Contact forces on a line: energy bounds for AAAABC with masses 3 : 1 : 4

Particles on a continuous line, at zero total momentum, have H = Σpᵢ²/2mᵢ − Σgᵢⱼ δ(xᵢ − xⱼ), with ħ = 1, masses m_A = 3, m_B = 1 and m_C = 4, and couplings g_AA = 1, g_AB = 3, g_AC = 3 and g_BC = −1. Like particles are bosons. Bound the bottom E of the spectrum of AAAABC, and test its stability.

Bounds given as decimals are rounded outwards (lower ones down, upper ones up), and decimal values of ε down. Percentages come from the printed numbers.

Pairs. If the kinetic energy is shared out as Σaᵢⱼpᵢⱼ², with pᵢⱼ conjugate to xᵢ − xⱼ, each attractive pair contributes at least −g²/4a. With μ the reduced mass, the naive a = 1/(10μ) drops the pairs' overall motion, and Hall and Post's a = (mᵢ + mⱼ)/(2μΣm) does not. Their optimized version also mixes spectators' momenta into each pᵢⱼ (particles are numbered alphabetically). Percentages are gaps to the best upper bound, relative to its size.
The attractive pairs AA, AB and AC get a = (1/15, 2/15, 7/120) and E ≥ 6 × (−15/4) + 4 × (−135/8) + 4 × (−270/7) = −1710/7 (178%), or a = (2/17, 8/51, 49/408) and E ≥ 6 × (−17/8) + 4 × (−459/32) + 4 × (−918/49) ≥ −145.07 (65%). With p₁₂ = (p₁ − p₂)/2, p₁₅ = (p₁ − p₅)/2 + (12/71)(p₂ + p₃ + p₄) + (63/284)p₆ and p₁₆ = (p₁ − p₆)/2 − (6/35)(p₂ + p₃ + p₄) − (9/140)p₅, the shares can be a = (0.064726, 0.23841, 0.16818), rounded down, and E ≥ −114.44 (30%).

Orderings. Cut space into the orderings of the particles, and split each contact's g into shares y and y′ for the two orderings that meet there. In one ordering, give the particles numbers u that step up by y from left to right. Completing the squares |∂ᵢΨ + 2mᵢuᵢΨ|², with Σmu shifted to 0, absorbs those shares and leaves the energy ε = −2[Σmu² − (Σmu)²/Σm], so E ≥ min ε. One choice is y = g/2. Another is Barta's, 2mᵢuᵢ = −∂ᵢ ln ψ for ψ = exp(−Σκᵢⱼ|xᵢ − xⱼ|) with κ = μg, and then ε is ψ's local energy. Mirror images are counted together.
Here κ = 3/2 (AA), 9/4 (AB), 36/7 (AC) and −4/5 (BC).
ordering | ε for y = g/2 | 2mu from ψ | its ε
AAAABC | −545/17 | −333/28, −249/28, −165/28, −81/28, 49/5, 692/35 | −140.82
AAAACB | −689/17 | −333/28, −249/28, −165/28, −81/28, 748/35, 41/5 | −134.65
AAABAC | −2724/17 | −333/28, −249/28, −165/28, 53/10, 45/28, 692/35 | −105.89
AAABCA | −49 | −333/28, −249/28, −165/28, 53/10, 332/35, 333/28 | −91.41
AAACAB | −1590/17 | −333/28, −249/28, −165/28, 388/35, 207/28, 41/5 | −100.64
AAACBA | −905/17 | −333/28, −249/28, −165/28, 388/35, 37/10, 333/28 | −2473/28
AABAAC | −2549/17 | −333/28, −249/28, 4/5, −39/28, 45/28, 692/35 | −86.70
AABACA | −3396/17 | −333/28, −249/28, 4/5, −39/28, 332/35, 333/28 | −72.22
AABCAA | −953/17 | −333/28, −249/28, 4/5, −4/5, 249/28, 333/28 | −73.91
AACAAB | −1667/17 | −333/28, −249/28, 4/5, 123/28, 207/28, 41/5 | −82.78
AACABA | −3018/17 | −333/28, −249/28, 4/5, 123/28, 37/10, 333/28 | −70.47
ABAAAC | −1940/17 | −333/28, −37/10, −123/28, −39/28, 45/28, 692/35 | −83.26
ABAACA | −2633/17 | −333/28, −37/10, −123/28, −39/28, 332/35, 333/28 | −68.78
ACAAAB | −1436/17 | −333/28, −332/35, 39/28, 123/28, 207/28, 41/5 | −4541/56
BAAAAC | −897/17 | −41/5, −207/28, −123/28, −39/28, 45/28, 692/35 | −95.57
Halving is limited by AABACA, where u = (0, 1/2, 2, 7/2, 5, 13/2) and E ≥ −2[1073/4 − (107/2)²/17] = −3396/17 (127%). Barta's choice is limited by AAAABC, and gives E ≥ −140.82 (60%).

Best shares. Maximizing min ε, with y + y′ ≥ g at each contact, is a convex problem, whose solution is rounded here. The last column compares its multipliers with the orderings' probabilities in the best one-term trial state, each rounded so that they add up to 1.
ordering | y | ε | probability
AAAABC | 0.5, 0.5, 0.5, 4.12, −2.02 | −88.78 | 0.033 / 0.025
AAAACB | 0.5, 0.5, 0.5, 2.4, 1.02 | −88.58 | 0.079 / 0.061
AAABAC | 0.5, 0.5, 2.67, −1.12, 1.63 | −88.67 | 0.035 / 0.030
AAABCA | 0.5, 0.5, 3.1, −1.22, 1.37 | −88.74 | 0.045 / 0.044
AAACAB | 0.5, 0.5, 1.9, 0.6, 2.08 | −88.73 | 0.110 / 0.103
AAACBA | 0.5, 0.5, 2.14, 0.22, 0.92 | −88.73 | 0.058 / 0.061
AABAAC | 0.5, 1.36, 0.33, 0.5, 1.77 | −88.63 | 0.039 / 0.037
AABACA | 0.5, 1.67, −0.1, 1.23, 1.23 | −88.68 | 0.051 / 0.055
AABCAA | 0.5, 2.03, −0.5, 1.77, 0.5 | −88.55 | 0.052 / 0.057
AACAAB | 0.5, 1.43, 1.1, 0.5, 2.41 | −88.92 | 0.123 / 0.127
AACABA | 0.5, 1.61, 0.86, 0.97, 0.59 | −88.51 | 0.067 / 0.075
ABAAAC | 0.14, 1.64, 0.5, 0.5, 1.88 | −88.64 | 0.048 / 0.049
ABAACA | 0.36, 1.33, 0.5, 1.39, 1.12 | −89.04 | 0.064 / 0.072
ACAAAB | 0.97, 1.57, 0.5, 0.5, 2.64 | −88.53 | 0.115 / 0.121
BAAAAC | 2.86, 0.5, 0.5, 0.5, 2.03 | −88.76 | 0.081 / 0.083
So E ≥ −89.04, and with six decimals in y, E ≥ −88.71 (0.78%, 0.1 s).

Upper bounds. The state exp(−Σ c × gap between neighbours) is continuous if each rate c depends only on the two groups that the gap separates, and an ordering then has weight Π1/c, as does its mirror image.
Barta's ψ has c = 333/28 (A|AAABC), 41/5 (B|AAAAC), 692/35 (C|AAAAB), 291/14 (AA|AABC), 2183/140 (AB|AAAC), 2993/140 (AC|AAAB), 207/7 (BC|AAAA), 747/28 (AAA|ABC) and 1399/70 (AAB|AAC), and the weighted mean of its unrounded ε gives E ≤ −87.01. Rates (13, 7.7, 19, 21, 16, 22, 27, 26, 21) give −87.61, and a sum of six such terms gives −88.02 (7.0 s).

Result. The same method bounds the fragments, whose energies are the break-up thresholds. For the whole cluster, −88.71 ≤ E ≤ −88.02. The thresholds obey E(AAAAC) ≥ −57.95, E(AAABC) ≥ −54.40, E(AAAC) + E(AB) ≥ −39.37 and E(AAAAB) ≥ −35.79, and the rest are no lower than the last, so AAAABC is stable by at least 30.